A wire with two sharp bends

A hard-walled strip of width 1 has mitred corners. Its centre line comes from infinity, turns 105° left at A, runs 3.5, turns 90° right at B, and goes on for ever. Bound the eigenvalues λₙ of −∇² below the continuum's edge π².

Bounds are rounded outwards (lower ones down, upper ones up). Gaps and binding energies come from the printed numbers.

Let the two leads start 1/4 beyond the first and last inner corners. Cut each lead off. A hard wall at the cut raises the levels. A Robin wall with the coefficient κ = √(t − ε), where t is that lead's threshold, can only lower any level that lies below the energy ε. With ε at the edge, finite elements (Lehmann–Goerisch from below, Ritz from above) bracket the count:

lead kept, in widths | Robin levels ≥ | hard levels ≤ | count | time
0 | 8.171, 8.744, 11.41 | 9.447, 10.31 | 1 to 2 | 0.4 s
1/2 | 8.477, 9.004, 11.15 | 8.857, 9.554, 11.81 | 2 | 0.2 s
3/2 | 8.615, 9.157, 10.53 | 8.659, 9.254, 11.32 | 2 | 0.2 s

Putting ε at each level gives the lower bounds below, and trial tails that decay at the rate κ give the upper ones. Binding is the edge minus the upper bound.

n | κ | lower | upper | binding/edge | gap/binding
1 | 1.109 | 8.6365 | 8.6381 | 12.5% | 0.13%
2 | 0.8169 | 9.20086 | 9.20170 | 6.77% | 0.13%

So exactly two levels lie below the edge. By the same method, a lone bend has its lowest level in [9.1690, 9.1702] at 90° and [8.6429, 8.6454] at 105°. So by the upper bounds λ₁ binds 1.01 times as strongly as the sharpest bend alone. The table gives the trial probabilities (uncertified).

n | AB | both ends
1 | 50.6% | 49.4%
2 | 45.8% | 54.2%